The spin of six strongly repelling electrons on a seven-site cluster with 12 bonds

The seven sites have one orbital each, and the 12 bonds are 1–2–3–4–5–6, 1–3, 1–4, 2–5, 2–6, 2–7, 3–7 and 4–7. The Hamiltonian is H = −Σ tᵢⱼhᵢⱼ + U Σ nᵢ↑nᵢ↓, where hᵢⱼ = Σσ (c†ᵢσ cⱼσ + h.c.) hops along a bond. The hopping tᵢⱼ is −0.5 on 2–5, and −1 on the other bonds.

This finite Hubbard model holds six electrons, and E(S) is its lowest energy with total spin S. Which spin does the ground state have at large U, and from which U on can that be proved?

Each U that suffices for the proof is rounded up, as are bounds marked ≤, and any U up to which a trial state wins is rounded down. Ratios and percentages come from the printed numbers.

The one-electron levels are −2.29225, −1.40815, −1.28983, 0, 0.36271, 1.13893 and 3.48860. The fully polarized state fills the lowest six, for an energy of −3.4886 at any U. There is one hole, and the product of the matrix elements −t is positive around every loop, so Nagaoka's theorem puts that state among the lowest at U = ∞. Let T be the hopping, P project on states with no doubly occupied site, and Q = 1 − P. At U = ∞ only PTP is left.

S | multiplets in P | in Q | lowest of T | lowest of PTP
0 | 35 | 455 | −9.9805 | −2.9605
1 | 63 | 525 | −8.6906 | −3.3788
2 | 35 | 105 | −6.9198 | −3.4418
3 | 7 | 0 | −3.4886 | −3.4886

The septet wins at U = ∞, and since that state feels no repulsion, its energy E* ≈ −3.4886 is an upper bound at every U. For another spin, let γ be the height of PTP above E*, and κ the depth of T below E*, so that Q(H − E*)Q ≥ U − κ. With B = QTP, the Schur complement shows that this spin lies above E* once U > κ + ‖B(PTP − E*)⁻¹B†‖, and more crudely once U > κ + ‖B‖²/γ. For S = 2 the crude value is about 3.4312 + 15.12/0.0468. Keeping all of QHQ gives the exact U at which the spin passes E*. Each value is rounded up and verified (0.3 s in all), and covers every larger U.

S | κ | γ | ‖B‖² | U that suffices: crude | with the resolvent | with all of QHQ
0 | 6.4919 | 0.5281 | 24.78 | 53.5 | 33 | 25.8
1 | 5.2020 | 0.1098 | 21.79 | 204 | 65.8 | 60
2 | 3.4312 | 0.0468 | 15.12 | 327 | 84 | 79.8

So the ground state is a septet for every U ≥ 79.8. The crude test asks for 4.1 times that, and the resolvent for 1.05 times. Trial states show where full polarization fails. Moving the top electron to the lowest orbital with its spin reversed gains 3.4312, and costs U times the double occupancy Σ⟨nᵢ↑⟩⟨nᵢ↓⟩ = 2×0.809×0.172 + 0.757×0.258 + 0.686×0.009 + 0.800×0.288 + 0.629×0.094 + 0.511×0.008 ≈ 0.773. A Gutzwiller factor g on the doubly occupied amplitudes trades one for the other.

g | ⟨T⟩ − E* ≤ | double occupancy ≤ | beats E* for U <
1 | −3.4311 | 0.77252 | 4.44
0.7 | −3.2684 | 0.62463 | 5.23
0.5 | −2.7800 | 0.45917 | 6.05
0.3 | −1.6238 | 0.23410 | 6.93
0.2 | −0.7177 | 0.11960 | 6.00
0.1 | 0.3415 | 0.03285 | never

The best state with one reversed spin beats E* up to U = 79.7. The threshold for full polarization therefore lies between 79.7 and 79.8. The table's best Gutzwiller state gets to 9% of the latter. Uncertified values of E(S) − E*, for the spins that depend on U, are:

U | S = 0 | S = 1 | S = 2
2 | −4.164 | −3.517 | −2.062
5 | −2.162 | −2.003 | −0.956
10 | −0.890 | −0.921 | −0.459
20 | −0.163 | −0.304 | −0.180
50 | 0.266 | −0.024 | −0.031
100 | 0.401 | 0.046 | 0.010
200 | 0.465 | 0.079 | 0.029

Other electron numbers N < 7 go the same way.

N | E* | other S | κ | γ | ‖B‖² | U with the resolvent | with all of QHQ
2 | −3.7004 (S = 1) | 0 | 0.8841 | 0.1068 | 14.22 | 34 | 29.4
3 | −4.9902 (S = 3/2) | 1/2 | 1.0025 | 0.2434 | 16.27 | 13.9 | 9.42
4 | −5.4786 (S = 1) | 0 | 1.9222 | 0.0833 | 20.91 | 74.4 | 69.7
4 | the same | 2 | −0.4884 | 0.4884 | 0.00 | 0 | 0
5 | −4.8185 (S = 3/2) | 1/2 | 3.8721 | 0.0224 | 22.06 | 287 | 281
5 | the same | 5/2 | −0.1910 | 0.1910 | 0.00 | 0 | 0